Where Temple's bound loses for ¹A₁g, ³E₁u and ¹E₂g in H₈⁶⁺ (regular octagon, R = 3 bohr)

Two electrons move in the continuum around fixed nuclei: H(1), H(2), H(3), H(4), H(5), H(6), H(7) and H(8) go round a regular octagon of side R, where R = 3. In atomic units Ĥ = h₁ + h₂ + 1/r₁₂, with h = −∇²/2 − 1/r_H(1) − 1/r_H(2) − 1/r_H(3) − 1/r_H(4) − 1/r_H(5) − 1/r_H(6) − 1/r_H(7) − 1/r_H(8). Energies omit the nuclear repulsion, 8·1/3 + 8·1/5.543 + 8·1/7.243 + 4·1/7.839 ≈ 5.725. The point group is D8h, with H(1) at (3.92, 0, 0) and the others placed by symmetry. In each of the sectors ¹A₁g (totally symmetric), ³E₁u (transforming like x) and ¹E₂g (transforming like x² − y²), the levels are E₀ ≤ E₁ ≤ …, with each multiplet counted once. How is a trial function's residual spread over kinetic energy, and what does weighting it gain?

Bounds are rounded outwards (lower ones and ρ down, upper ones up), and gaps and percentages come from the printed numbers. Gaps, w and w·m are rounded up, and shares of ‖r‖² down.

Certified lower bounds on the levels of h include −2.0985 (1a₁g), −2.0402 (1e₁u), −1.9160 (1e₂g), −1.7542 (1e₃u) and −1.6455 (2a₁g). Their sums bound the levels of Ĥ, as the repulsion is positive. Bazley's projection, 1/r₁₂ ≥ (Q r₁₂ Q)⁻¹ with Q spanned by the pairs of 14 orbitals, restores part of it:

sector | some low configurations without repulsion | Bazley's E₀ ≥ | Bazley's E₁ ≥
¹A₁g | (1a₁g)² −4.1970, (1e₁u)² −4.0804, (1e₂g)² −3.8320 | −3.9996 | −3.7868
³E₁u | 1a₁g 1e₁u −4.1387, 1e₁u 1e₂g −3.9562, 1e₁u 2a₁g −3.6857 | −3.9716 | −3.7410
¹E₂g | (1e₁u)² −4.0804, 1a₁g 1e₂g −4.0145, 1e₁u 1e₃u −3.7944 | −3.9028 | −3.7222

For a normalized ψ of K symmetrized correlated Gaussians, λ = ⟨Ĥ⟩ is an upper bound and r = (Ĥ − λ)ψ is the residual. If λ < ρ ≤ E₁, then (Ĥ − E₀)(Ĥ − ρ) ≥ 0, which gives Temple's E₀ ≥ λ − ‖r‖²/(ρ − λ). Even with half its kinetic energy, h is certified to stay above −4.1. So with T the electrons' kinetic energy and any s > 0, Ĥ + c ≥ (T + s)/2 for c = 8.2 + s/2. Dividing the product by Ĥ + c discounts the residual's short wavelengths, and gives the weighted bound E₀ ≥ λ − μ(ρ + c)/(ρ − λ) for a certified μ ≥ 2⟨r|(T + s)⁻¹|r⟩. Both norms are rounded up far enough to cover the rounding of λ.

Both norms come from m(t) = ⟨r|exp(−tT)|r⟩, in which kinetic energies above about 1/t are damped: ‖r‖² = m(0), and μ must be at least 2∫exp(−st)m(t)dt over t > 0. That integrand is convex, so trapezoids overestimate it, and any μ ≥ Σ w·m will do. The weight w is exp(−st) times the lengths of the intervals beside t, with 2/s for the unbounded one. Each sector's first table has m for several bases, and that sum for the largest, all rounded up. Its second compares some smaller bases' gaps with their error, estimated by the height δ of their λ above the best one.

¹A₁g has ρ = −3.787, s = 2 and c = 9.2:

t | m, K = 4 | m, K = 16 | m, K = 64 | w | w·m
0 | 0.367 | 0.141 | 0.0260 | 0.000100 | 2.60×10⁻⁶
0.0001 | not computed | not computed | 0.00418 | 0.000500 | 2.09×10⁻⁶
0.0005 | not computed | not computed | 0.00144 | 0.00190 | 2.74×10⁻⁶
0.002 | not computed | 0.0303 | 0.000552 | 0.00947 | 5.23×10⁻⁶
0.01 | 0.120 | 0.0110 | 0.000186 | 0.0471 | 8.77×10⁻⁶
0.05 | 0.0416 | 0.00305 | 5.56×10⁻⁵ | 0.172 | 9.57×10⁻⁶
0.2 | 0.0135 | 0.000984 | 1.47×10⁻⁵ | 0.637 | 9.37×10⁻⁶
1 | 0.00162 | 0.000166 | 1.28×10⁻⁶ | 0.244 | 3.13×10⁻⁷

The sum is at most 4.07×10⁻⁵. With μ = 4.07×10⁻⁵ and λ = −3.99771 the gap is 4.07×10⁻⁵·5.413/0.21071 ≤ 0.00105, against Temple's 0.0260/0.21071 ≤ 0.124. So E₀ ∈ [−3.99876, −3.99771].

K | λ | δ | ‖r‖² | μ | Temple gap/δ | weighted gap/δ
1 | −3.901 | 0.0967 | 0.527 | 0.112 | 48 | 55
2 | −3.948 | 0.0497 | 0.437 | 0.0446 | 55 | 30
4 | −3.978 | 0.0197 | 0.367 | 0.0257 | 98 | 37
8 | −3.9927 | 0.00501 | 0.264 | 0.00905 | 256 | 48

³E₁u has ρ = −3.741, s = 2 and c = 9.2:

t | m, K = 8 | m, K = 32 | m, K = 128 | w | w·m
0 | 0.285 | 0.0975 | 0.0168 | 0.000100 | 1.68×10⁻⁶
0.0001 | not computed | not computed | 0.00121 | 0.000500 | 6.05×10⁻⁷
0.0005 | not computed | 0.0270 | 0.000390 | 0.00190 | 7.41×10⁻⁷
0.002 | 0.132 | 0.0107 | 0.000149 | 0.00947 | 1.42×10⁻⁶
0.01 | 0.0573 | 0.00303 | 4.53×10⁻⁵ | 0.0471 | 2.14×10⁻⁶
0.05 | 0.0189 | 0.000840 | 1.37×10⁻⁵ | 0.172 | 2.36×10⁻⁶
0.2 | 0.00560 | 0.000216 | 3.66×10⁻⁶ | 0.637 | 2.34×10⁻⁶
1 | 0.000695 | 2.09×10⁻⁵ | 2.88×10⁻⁷ | 0.244 | 7.03×10⁻⁸

The sum is at most 1.14×10⁻⁵. With μ = 1.14×10⁻⁵ and λ = −3.970165 the gap is 1.14×10⁻⁵·5.459/0.229165 ≤ 0.000272, against Temple's 0.0168/0.229165 ≤ 0.0734. So E₀ ∈ [−3.970437, −3.970165].

K | λ | δ | ‖r‖² | μ | Temple gap/δ | weighted gap/δ
1 | −3.858 | 0.112 | 0.526 | 0.120 | 40 | 50
2 | −3.905 | 0.0652 | 0.514 | 0.0760 | 48 | 39
4 | −3.942 | 0.0282 | 0.373 | 0.0301 | 66 | 29
8 | −3.9629 | 0.00727 | 0.285 | 0.0116 | 177 | 39
16 | −3.9684 | 0.00177 | 0.188 | 0.00328 | 467 | 44

¹E₂g has ρ = −3.723, s = 2 and c = 9.2:

t | m, K = 8 | m, K = 32 | m, K = 128 | w | w·m
0 | 0.346 | 0.112 | 0.0226 | 0.000100 | 2.26×10⁻⁶
0.0001 | not computed | not computed | 0.00239 | 0.000500 | 1.20×10⁻⁶
0.0005 | not computed | 0.0338 | 0.000799 | 0.00190 | 1.52×10⁻⁶
0.002 | 0.176 | 0.0153 | 0.000298 | 0.00947 | 2.83×10⁻⁶
0.01 | 0.0756 | 0.00570 | 9.60×10⁻⁵ | 0.0471 | 4.53×10⁻⁶
0.05 | 0.0232 | 0.00160 | 2.61×10⁻⁵ | 0.172 | 4.49×10⁻⁶
0.2 | 0.00718 | 0.000431 | 6.75×10⁻⁶ | 0.637 | 4.30×10⁻⁶
1 | 0.00107 | 4.44×10⁻⁵ | 5.60×10⁻⁷ | 0.244 | 1.37×10⁻⁷

The sum is at most 2.13×10⁻⁵. With μ = 2.13×10⁻⁵ and λ = −3.901485 the gap is 2.13×10⁻⁵·5.477/0.178485 ≤ 0.000654, against Temple's 0.0226/0.178485 ≤ 0.127. So E₀ ∈ [−3.902139, −3.901485].

K | λ | δ | ‖r‖² | μ | Temple gap/δ | weighted gap/δ
1 | −3.752 | 0.149 | 0.567 | 0.146 | 131 | 185
2 | −3.825 | 0.0765 | 0.559 | 0.0845 | 72 | 59
4 | −3.869 | 0.0325 | 0.482 | 0.0412 | 102 | 48
8 | −3.891 | 0.0105 | 0.346 | 0.0149 | 196 | 46
16 | −3.8988 | 0.00269 | 0.209 | 0.00477 | 442 | 55

At most 2.72 m(t) of ‖r‖² can lie at kinetic energies T < 1/t, so the rest lies higher. That share is shown for the largest basis, using a lower bound on its ‖r‖². The table also gives the factors by which the error and the two norms fall as K grows, and the enclosure's width relative to the ionization energy (the ion's ground energy, from a separate trial function, less this level's upper bound: −2.098 + 3.997 = 1.899 for ¹A₁g, −2.098 + 3.970 = 1.872 for ³E₁u, −2.098 + 3.901 = 1.803 for ¹E₂g).

sector | share of ‖r‖² | K | δ falls by | μ by | ‖r‖² by | width | seconds for the largest basis
¹A₁g | 1 − 2.72·0.00144/0.0259 ≥ 84% at T > 2000 | 2 → 8 | 9.9 | 4.9 | 1.7 | 0.055% | 43
³E₁u | 1 − 2.72·0.00121/0.0167 ≥ 80% at T > 10000 | 4 → 16 | 16 | 9.2 | 2.0 | 0.015% | 120
¹E₂g | 1 − 2.72·0.00239/0.0225 ≥ 71% at T > 10000 | 4 → 16 | 12 | 8.6 | 2.3 | 0.036% | 81